Hydrogen in a hard sphere with a cubic field and a magnetic field

In atomic units and without spin, H = ½(p + A)² − 1/r + 0.05(x⁴ + y⁴ + z⁴ − 3x²y² − 3y²z² − 3z²x²), with A = 0.2(−y, x, 0), in the continuum ball r < 3, with ψ = 0 at its wall. Enclose E, the lowest level with L_z ≡ 2 mod 4 and odd parity in z. Levels are counted within that sector.

Bounds are rounded outwards (lower ones and floors down, upper ones up). Gaps come from the printed numbers.

Split off U = 0.05(x⁴ + y⁴ + z⁴ − 3x²y² − 3y²z² − 3z²x²) + 0.02(x² + y²), which is at least −2.7 in the ball. The rest, including 0.2L_z, separates, and local energies bound its first levels:
level | orbital (m) | at least | with U = −2.7
1 | 4f (−2) | 1.803 | −0.897
2 | 4f (2) | 2.603 | −0.097
3 | 6h (−2) | 3.998 | 1.298
4 | 6h (2) | 4.798 | 2.098
5 | 5f (−2) | 5.005 | 2.305
6 | 5f (2) | 5.805 | 3.105

Try f = r³(3 − r)Y(3, −2), where Y(ℓ, m) are normalized spherical harmonics with Condon–Shortley signs.
  (x⁴ + y⁴ + z⁴ − 3x²y² − 3y²z² − 3z²x²)Y(3, −2) = r⁴[(5/33)Y(3, 2) − (7/33)Y(3, −2) − (10√11/429)Y(5, 2) − (10√11/429)Y(5, −2) + (0.014274)Y(7, 2) + (0.19984)Y(7, −2) + (5√858/858)Y(7, −6)], and ⟨r⁴⟩ = 2673/91.
  (x² + y²)Y(3, −2) = r²[(2/3)Y(3, −2) − (2√11/33)Y(5, −2)], and ⟨r²⟩ = 135/26.
With ⟨½p²⟩ = 55/18 and ⟨1/r⟩ = 11/24, E ≤ 55/18 − 11/24 − 0.4 − 81/260 + 9/130 ≤ 1.955, and the variance is 4.656. Temple's bound E ≥ ⟨H⟩ − variance/(ρ − ⟨H⟩) needs a floor ρ under level 2 but above ⟨H⟩, and −0.097 is too low.

To raise it, replace U by sU − 2.7(1 − s), so that every level rises with s. A floor ρ for one level then stays valid at larger s. There, each negative root of (H − ρ)v = μ(H − ρ)²v in a basis gives a floor ρ + 1/μ for one of the levels below (Lehmann). With 200 polynomials, and each s chosen beforehand from their Ritz values:
s | floor used | new floors, from level 1 | seconds, given the matrices
0.3 | 3.105 for level 6 | −0.142, 0.664, 2.107, 2.912, 3.067 | 0.02
0.55 | 2.912 for level 4 | 0.478, 1.296, 2.770 | 0.02
1 | 2.770 for level 3 | 1.575, 2.432 | 0.01
With ρ = 2.432 as the floor for level 2, the single function f gives about 1.9549 − 4.656/0.4771, so E ≥ −7.9. Three orthogonal functions, each normalized, do better:
function | row of H | row of H² | coefficient
r³(3 − r)Y(3, 2) | 2.7549, 0.2225, 0.1158 | 12.2458, 1.4564, 1.9018 | −1
r³(3 − r)Y(3, −2) | 0.2225, 1.9549, 1.2173 | 1.4564, 8.4779, 22.0265 | 20
r³(3 − r)(r − 9/4)Y(3, −2) | 0.1158, 1.2173, 6.3034 | 1.9018, 22.0265, 89.4310 | −5
That mixture has ⟨H⟩ ≈ 691.0979/426 ≈ 1.6223, ⟨H²⟩ ≈ 1194.6428/426 ≈ 2.8043 and variance 0.172, so 1.40 ≤ E ≤ 1.63.

Lehmann's lower bound is Temple's for the best mixture. Here it and Ritz's upper bound use polynomials in r, x, y and z that vanish at the wall, and Δ ≈ 0.858 is the distance to level 2.
degree | functions | Lehmann from 2.432 | Ritz | gap/Δ | seconds, given the matrices
4 | 2 | −6.4 | 1.9 | 9.7 | 0.003
5 | 4 | 1.44 | 1.61 | 0.20 | 0.003
6 | 8 | 1.44 | 1.60 | 0.19 | 0.003
7 | 12 | 1.46 | 1.60 | 0.16 | 0.003
8 | 20 | 1.496 | 1.582 | 0.10 | 0.003
10 | 40 | 1.5728 | 1.5752 | 0.0028 | 0.004
12 | 70 | 1.57424 | 1.57504 | 9.3e-4 | 0.006
14 | 112 | 1.574988 | 1.575001 | 1.5e-5 | 0.009
17 | 200 | 1.57500034 | 1.57500061 | 3.1e-7 | 0.02
The first floor, −0.097, is below E itself.

The best function has ⟨x⁴ + y⁴ + z⁴ − 3x²y² − 3y²z² − 3z²x²⟩ ≈ −7.02 (f has −6.23) and ⟨x² + y²⟩ ≈ 2.92 (f has 3.46), and its largest weights are 0.9592 on Y(3, −2), 0.0348 on Y(3, 2), 0.0023 on Y(7, −6), 0.0021 on Y(7, −2) and 0.0011 on Y(5, −2) (uncertified).

Scaling the applied fields:
factor | steps in s | level 2's floor before | after | lower | upper
0.1 | 1 | 1.973 | 2.224 | 2.13893 | 2.13894
0.3 | 1 | 1.513 | 2.268 | 2.01069 | 2.01070
0.7 | 2 | 0.593 | 2.360 | 1.75922 | 1.75923
1 | 3 | −0.097 | 2.432 | 1.57500 | 1.57501
1.3 | 7 | −0.787 | 2.508 | 1.39443 | 1.39444